The monomer–dimer gas on the quartz net with two types of bond

The infinite quartz net has sites A, B and C in each cell (r₁,r₂,r₃). With a bare letter meaning cell 0, the bonds of type 1 are the translates of A–B, A–B(−1,0,0), A–C(−1,0,−1) and A–C(0,−1,−1); those of type 2 are the translates of B–C and B–C(0,−1,0). Dimers cover bonds, no two sharing a site, with activity 3z on type 1 and z on type 2, where z = 2. Bound the pressure p = lim (ln Z)/N per site.

Bounds are rounded outwards (lower ones down, upper ones up), and the gaps between them come from the printed numbers.

By Heilmann–Lieb the matching polynomial's roots are real, with squares x ≤ 4×9 = 36, as a path continues along bonds of total weight at most 9. So p is the mean of g(x) = ½ ln(1 + 2x), whose derivatives alternate in sign. By Godsil, ⟨xᵏ⟩ counts closed walks of length 2k on the tree of self-avoiding paths, each outward step weighted by its activity over z.

From A, the paths of 1, 2, … steps weigh 12, 60, 492, 3084, 21228, and the closed walks of 2, 4, … steps 12, 12² + 4×3×5 = 204, 12³ + 2×12×60 + 4×3×5² + 492 = 3960, then 82860 and 1819272.
From B or C, the paths of 1, 2, … steps weigh 8, 68, 392, 2876, 18968, and the closed walks of 2, 4, … steps 8, 8² + 2×3×9 + 2×7 = 132, 8³ + 2×8×68 + 2×3×9² + 2×7² + 392 = 2576, then 54316 and 1200528.
With three rings of 6 bonds per cell, of total weight 243, the mean first departs from that on the tree of all non-reversing paths at k = 6: 32039320 − 12×243/3 = 32038348.

For k = 0, 1, …, the moments mₖ = ⟨xᵏ⟩ begin 1, 28/3, 156, 9112/3, 191492/3, 1406776, 32038348, 747445496. The means of (36 − x)xᵏ begin 80/3, 180, 7736/3, 136540/3, 891128, 18605588.

A Gauss, Radau or Lobatto rule replaces the spectrum by a few weighted nodes with the same moments up to order K, fixing none, one or both ends of x's range as nodes. The others are the roots of a polynomial that is orthogonal under the weight which vanishes at those ends. The rule integrates a Hermite interpolant of g, whose remainder has one sign, so rules with a node at 0 give lower bounds and the others upper bounds.
K = 1: Lobatto gives (20/27) g(0) + (7/27) g(36), so p ≥ 0.556.
   Gauss gives g(28/3), so p ≤ 1.490.
K = 2: Radau gives (155/351) g(0) + (196/351) g(117/7), so p ≥ 0.988.
   Radau gives (320/351) g(27/4) + (31/351) g(36) ≈ 1.2190 + 0.1895, so p ≤ 1.409.
K = 3: Lobatto gives 0.3917 g(0) + 0.5797 g(1934/135) + 0.02857 g(36) ≈ 0 + 0.982 + 0.061, so p ≥ 1.043.
   Gauss, from the roots of 155x² − 3558x + 9028, gives 0.6251 g(2.905) + 0.3749 g(20.05) ≈ 0.600 + 0.697, so p ≤ 1.297.
K = 4: Radau, from the roots of 2257x² − 68585x + 411857, gives 0.3006 g(0) + 0.4426 g(8.239) + 0.25676 g(22.149) ≈ 0 + 0.6331 + 0.4895, so p ≥ 1.122.
   Radau, from the roots of 20455x² − 421610x + 867869, gives 0.572135 g(2.31948) + 0.417715 g(18.2921) + 0.01015 g(36) ≈ 0.49481 + 0.75744 + 0.02177, so p ≤ 1.275.
K = 5: Lobatto, from the roots of 867869x² − 24209620x + 127382939, gives 0.2785 g(0) + 0.4174 g(7.037) + 0.3006 g(20.86) + 0.003519 g(36) ≈ 0 + 0.566 + 0.564 + 0.008, so p ≥ 1.138.
   Gauss, from the roots of 21851x³ − 810080x² + 7340581x − 8508380, gives 0.4572 g(1.354) + 0.3589 g(12.26) + 0.1839 g(23.46) ≈ 0.300 + 0.581 + 0.356, so p ≤ 1.237.

Gaps are relative to the last row's midpoint, p ≈ 1.20, and K = 9 is skipped.
K | p ≥ | p ≤ | gap/p
6 | 1.165 | 1.229 | 5.3%
7 | 1.171 | 1.215 | 3.7%
8 | 1.182 | 1.212 | 2.5%
10 | 1.190 | 1.205 | 1.3%
11 | 1.1916 | 1.2015 | 0.83%
These rules and 11 exact moments took 0.4 s. The Mayer series begins 28/3 − 156 + 36448/9 − 382984/3 ≈ −123758, with growing terms. Over a range of z, K = 8 gives:
z | p ≥ | p ≤
1/2 | 0.6959 | 0.6985
1 | 0.928 | 0.940
2 | 1.182 | 1.212
4 | 1.450 | 1.512
8 | 1.725 | 1.831
20 | 2.095 | 2.270

The covered share of the sites is ρ = ⟨zx/(1 + zx)⟩. Its derivatives in x alternate too, and the rules without the top node are Padé approximants. These are the first few.
ρ ≤ 28z/(3 + 28z) ≤ 0.9492
ρ ≥ 196z/(21 + 351z) ≥ 0.5421
ρ ≤ (4340z + 27084z²)/(465 + 10674z + 27084z²) ≤ 0.8991
ρ ≥ (63196z + 864104z²)/(6771 + 205755z + 1235571z²) ≥ 0.6683
ρ ≤ (611828z + 12455972z² + 25525140z³)/(65553 + 2430240z + 22021743z² + 25525140z³) ≤ 0.8589
K = 11 gives 0.775 ≤ ρ ≤ 0.809. The Bethe approximation, which ignores rings, gives p ≈ 1.1967, and that is not excluded by the bounds.